3-state Potts model on the fcc lattice, with J₁, J₃ and J₄

The infinite fcc lattice consists of the integer points (x, y, z) with x + y + z even, with metric R² = x² + y² + z². Each site has one of 3 colours s, and H = Σ J δ(sᵢ, sⱼ), counting each pair once, with couplings labelled by symmetry class.

class | R² | example | pairs per site
1 | 2 | (0,0,0) to (1,1,0) | 6
3 | 6 | (0,0,0) to (2,1,1) | 12
4 | 8 | (0,0,0) to (2,2,0) | 6

Bound the ground-state energy per site, E₀, for (J₁, J₃, J₄) = (5, −1, 1), (10, 2, 1), (3, −2, 2), (6, −4, 1), (−3, 1, 2) and (3, 1, −1).

With spatial averages P = ⟨δ(sᵢ, sⱼ)⟩, the energy per site is E = 6J₁P₁ + 12J₃P₃ + 6J₄P₄. An inequality that holds in every state of a small cluster can be averaged over all the cluster's symmetry images. That makes it a linear constraint on these moments in any configuration, periodic or not. Below, a, b, c, … are the values on a cluster's sites, in order, and brackets give the classes of their pairs. Each step adds a constraint that the last optimum violates, and minimizes E again. The steps were picked from a wider search, with the final certificate known.

For (5, −1, 1), E = 30P₁ − 12P₃ + 6P₄. Term by term, E ≥ −12 at the moments (P₁, P₃, P₄) = (0, 1, 0).
On the triangle a (2,0,0), b (1,1,0), c (0,−1,1) [ab in class 1; ac, bc in 3], weights 1, 1, −1 give ⟨Σ N²⟩ = 3 + 2P₁ − 4P₃ ≥ 1, or L₁ = 1 + P₁ − 2P₃ ≥ 0. Here N is the total weight of the sites of one colour, and 3 integers with a given sum have the least Σ N² when as equal as possible. It was −1 at the last optimum; now linear programming gives E ≥ −6 at (0, 1/2, 0).
On the regular tetrahedron a (0,0,0), b (1,1,0), c (1,0,1), d (0,1,1) [all pairs in class 1], unit weights give ⟨Σ N²⟩ = 4 + 12P₁ ≥ 4+1+1, or L₂ = −1 + 6P₁ ≥ 0. It was −1; now E ≥ −2 at (1/6, 7/12, 0).
On the regular tetrahedron a (0,0,0), b (2,2,0), c (2,0,2), d (0,2,2) [all pairs in class 4], unit weights give ⟨Σ N²⟩ = 4 + 12P₄ ≥ 4+1+1, or L₃ = −1 + 6P₄ ≥ 0. It was −1; now E ≥ −1 at (1/6, 7/12, 1/6).
On the tetrahedron a (0,−1,−1), b (2,0,0), c (1,1,0), d (1,0,1) [bc, bd, cd in 1; ab, ac, ad in 3], weights −1, 1, 1, 1 give ⟨Σ N²⟩ = 4 + 6P₁ − 6P₃ ≥ 1+1, or L₄ = 1 + 3P₁ − 3P₃ ≥ 0. It was −1/4; now E ≥ 0 at (1/6, 1/2, 1/6).
The certificate is E = 3L₂ + L₃ + 4L₄, in which no term is negative. From above, a search of periodic cells suggests colour 1 where x − z ≡ 0 mod 3; colour 2 for 1; otherwise colour 3 (3-site cell). Per cell 3 of 18, 18 of 36 and 3 of 18 pairs are alike, which matches the optimum, so E₀ = 0.
Relative to the ordering energy (a uniformly random configuration’s energy minus this one’s), 8, the gap went 150%, 75%, 25%, 13%, 0, and dropping one constraint reopens it to 38% (L₂), 13% (L₃) or 13% (L₄). For general couplings the multipliers are J₁ + 2J₃ on L₂, J₄ on L₃ and −4J₃ on L₄. Varying J₃ alone, the proof holds for −5/2 ≤ J₃ ≤ 0. Below −5/2 the structure is beaten by colour 1 where 2y − z ≡ 0, 3 mod 8; colour 2 for 4, 7; otherwise colour 3 (8-site cell), with moments (5/24, 13/24, 1/6). Above 0 it is beaten by colour 1 where 3x − z ≡ 0, 2, 5, 7 mod 12; colour 2 for 1, 3, 8, 10; otherwise colour 3 (12-site cell), with moments (1/6, 11/24, 1/6).

For (10, 2, 1), E = 60P₁ + 24P₃ + 6P₄. With L₁ to L₄, E ≥ 11 at (1/6, 0, 1/6).
On the sites of L₄, unit weights give ⟨Σ N²⟩ = 4 + 6P₁ + 6P₃ ≥ 4+1+1, or L₅ = −1 + 3P₁ + 3P₃ ≥ 0. It was −1/2; now E ≥ 15 at (1/6, 1/6, 1/6).
On a (0,0,0), b (2,2,0), c (1,0,1), d (0,1,1), e (1,1,2) [ac, ad, cd, ce, de in 1; ae, bc, bd, be in 3; ab in 4], unit weights give ⟨Σ N²⟩ = 5 + 10P₁ + 8P₃ + 2P₄ ≥ 4+4+1, or L₆ = −2 + 5P₁ + 4P₃ + P₄ ≥ 0. It was −1/3; now E ≥ 17 at (1/6, 1/6, 1/2).
On the centred hexagon a (0,1,−1), b (1,2,−1), c (0,0,0), d (1,1,0), e (2,2,0), f (1,0,1), g (2,1,1) [ab, ac, ad, bd, be, cd, cf, de, df, dg, eg, fg in 1; ae, af, bc, bg, cg, ef in 3; ag, bf, ce in 4], unit weights give ⟨Σ N²⟩ = 7 + 24P₁ + 12P₃ + 6P₄ ≥ 9+4+4, or L₇ = −5 + 12P₁ + 6P₃ + 3P₄ ≥ 0. It was −1/2; now E ≥ 18 at (1/6, 1/6, 2/3).
The certificate is E − 18 = 4L₂ + 4L₅ + 2L₇. Take colour 1 where 6x + z ≡ 0, 1, 3, 10 mod 12; colour 2 for 2, 4, 5, 7; otherwise colour 3 (12-site cell). Per cell 12 of 72, 24 of 144 and 48 of 72 pairs are alike, which matches the optimum, so E₀ = 18.
Relative to the ordering energy, 30 − 18 = 12, the gap went 58%, 25%, 8.3%, 0, and dropping one constraint reopens it to 33% (L₂), 8.3% (L₅) or 8.3% (L₇). The simpler choice of colour 1 where 3x + z ≡ 0, 2 mod 6; colour 2 for 3, 4; otherwise colour 3 (6-site cell) has moments (1/6, 2/9, 5/9), so the certificate's nonzero term is L₅ = 1/6, and it lies 4·(1/6) = 2/3 above the lower bound.

For (3, −2, 2), E = 18P₁ − 24P₃ + 12P₄. With L₁ to L₇, E ≥ −8 at (1/3, 2/3, 1/6).
On (0,0,0), (2,2,0), (1,1,2) [ac, bc in 3; ab in 4], weights 1, 1, −1 give ⟨Σ N²⟩ = 3 − 4P₃ + 2P₄ ≥ 1, or L₈ = 1 − 2P₃ + P₄ ≥ 0. It was −1/6; now E ≥ −15/2 at (1/4, 7/12, 1/6).
On a (0,0,0), b (2,2,0), c (0,1,1), d (1,2,1), e (2,0,2) [ac, bd, cd in 1; ad, bc, ce, de in 3; ab, ae, be in 4], weights 1, 1, −1, −1, 1 give ⟨Σ N²⟩ = 5 − 2P₁ − 8P₃ + 6P₄ ≥ 1, or L₉ = 2 − P₁ − 4P₃ + 3P₄ ≥ 0. It was −1/12; now E ≥ −37/5 at (7/30, 17/30, 1/6).
On a (2,0,0), b (1,1,0), c (0,2,0), d (1,0,1), e (0,1,1), f (0,0,2), g (2,2,2) [ab, ad, bc, bd, be, ce, de, df, ef in 1; ae, bf, bg, cd, dg, eg in 3; ac, af, ag, cf, cg, fg in 4], weights 1, −1, 1, −1, −1, 1, 2 give ⟨Σ N²⟩ = 10 − 6P₁ − 18P₃ + 18P₄ ≥ 1+1, or L₁₀ = 4 − 3P₁ − 9P₃ + 9P₄ ≥ 0. It was −3/10; now E ≥ −29/4 at (5/24, 13/24, 1/6).
The certificate is E + 29/4 = (5/4)L₃ + (13/2)L₄ + (1/2)L₁₀. Take colour 1 where 2y − z ≡ 0, 3 mod 8; colour 2 for 4, 7; otherwise colour 3 (8-site cell). Per cell 10 of 48, 52 of 96 and 8 of 48 pairs are alike, which matches the optimum, so E₀ = −29/4.
Relative to the ordering energy, 2 + 29/4 = 37/4, the gap went 8.1%, 2.7%, 1.6%, 0, and dropping one constraint reopens it to 4.5% (L₃), 15% (L₄) or 1.6% (L₁₀). As P₁ = 5/24 + (1/8)L₃ + (1/4)L₄ − (1/12)L₁₀, any configuration within ε of E₀ has 5/24 − (1/6)ε ≤ P₁ ≤ 5/24 + (1/10)ε.

For (6, −4, 1), E = 36P₁ − 48P₃ + 6P₄. With L₁ to L₁₀, E ≥ −18 at (1/3, 2/3, 1/3).
The certificate is E + 18 = 4L₁ + (34/3)L₄ + (2/3)L₁₀. Take colour 1 where 2x + z ≡ 0, 1 mod 4; otherwise colour 2 (4-site cell). Per cell 8 of 24, 32 of 48 and 8 of 24 pairs are alike, which matches the optimum, so E₀ = −18.
Relative to the ordering energy, −2 + 18 = 16, dropping one constraint reopens the gap to 18% (L₄). Dropping just L₁ or L₁₀ costs nothing. The simpler choice of colour 1 where x − z ≡ 0 mod 3; colour 2 for 1; otherwise colour 3 (3-site cell) has moments (1/6, 1/2, 1/6), so the certificate's nonzero terms are L₁ = 1/6 and L₁₀ = 1/2, and it lies 4·(1/6) + (2/3)·(1/2) = 1 above the lower bound.

For (−3, 1, 2), E = −18P₁ + 12P₃ + 12P₄. With L₁ to L₁₀, E ≥ −16 at (1, 0, 1/6).
On (0,0,0), (1,1,0), (2,2,0) [ab, bc in 1; ac in 4], weights 1, −1, 1 give ⟨Σ N²⟩ = 3 − 4P₁ + 2P₄ ≥ 1, or L₁₁ = 1 − 2P₁ + P₄ ≥ 0. It was −5/6; now E ≥ −17/2 at (7/12, 0, 1/6).
On the centred triangle a (0,1,−1), b (−1,−1,0), c (0,0,0), d (1,0,1) [ac, bc, cd in 1; ab, ad, bd in 3], weights 1, 1, −1, 1 give ⟨Σ N²⟩ = 4 − 6P₁ + 6P₃ ≥ 1+1, or L₁₂ = 1 − 3P₁ + 3P₃ ≥ 0. It was −3/4; now E ≥ −11/2 at (7/12, 1/4, 1/6).
The certificate is E + 11/2 = (3/2)L₃ + 3L₁₁ + 4L₁₂. Take colour 1 at (0,0,0), (1,3,0), (1,0,1), (0,3,1); colour 2 at (0,0,2), (1,3,2), (1,0,3), (0,3,3); otherwise colour 3, with periods (2,0,0), (0,4,0), (0,0,4) (16-site cell). Per cell 52 of 96, 40 of 192 and 16 of 96 pairs are alike, and the moments are (13/24, 5/24, 1/6), so −11/2 ≤ E₀ ≤ −21/4. The gap, 3·(1/12) = 1/4, comes from L₁₁ = 1/12. The search did not close it.
Relative to the ordering energy, 2 + 21/4 = 29/4, the gap went 148%, 45%, 3.4%, and dropping one constraint widens it to 24% (L₃), 14% (L₁₁) or 45% (L₁₂). The simpler choice of colour 1 where z ≡ 0, 1 mod 4; otherwise colour 2 (4-site cell) has moments (2/3, 1/3, 1/3), so the certificate's nonzero term is L₃ = 1, and it lies (3/2)·1 = 3/2 above the lower bound.

For (3, 1, −1), E = 18P₁ + 12P₃ − 6P₄. With L₁ to L₁₂, E ≥ −1 at (1/6, 1/6, 1).
The certificate is E + 1 = L₂ + 4L₅ + 6(1 − P₄). Take colour 1 at (0,0,0); colour 2 at (1,0,1); otherwise colour 3, with periods (2,0,0), (0,2,0), (0,0,2) (4-site cell). Per cell 4 of 24, 8 of 48 and 24 of 24 pairs are alike, which matches the optimum, so E₀ = −1.
Relative to the ordering energy, 8 + 1 = 9, dropping one constraint reopens the gap to 11% (L₂) or 17% (L₅). As P₃ = 1/6 − (1/6)L₂ + (1/3)L₅, any configuration within ε of E₀ has 1/6 − (1/6)ε ≤ P₃ ≤ 1/6 + (1/12)ε.

The searches whose results were kept took 1 s.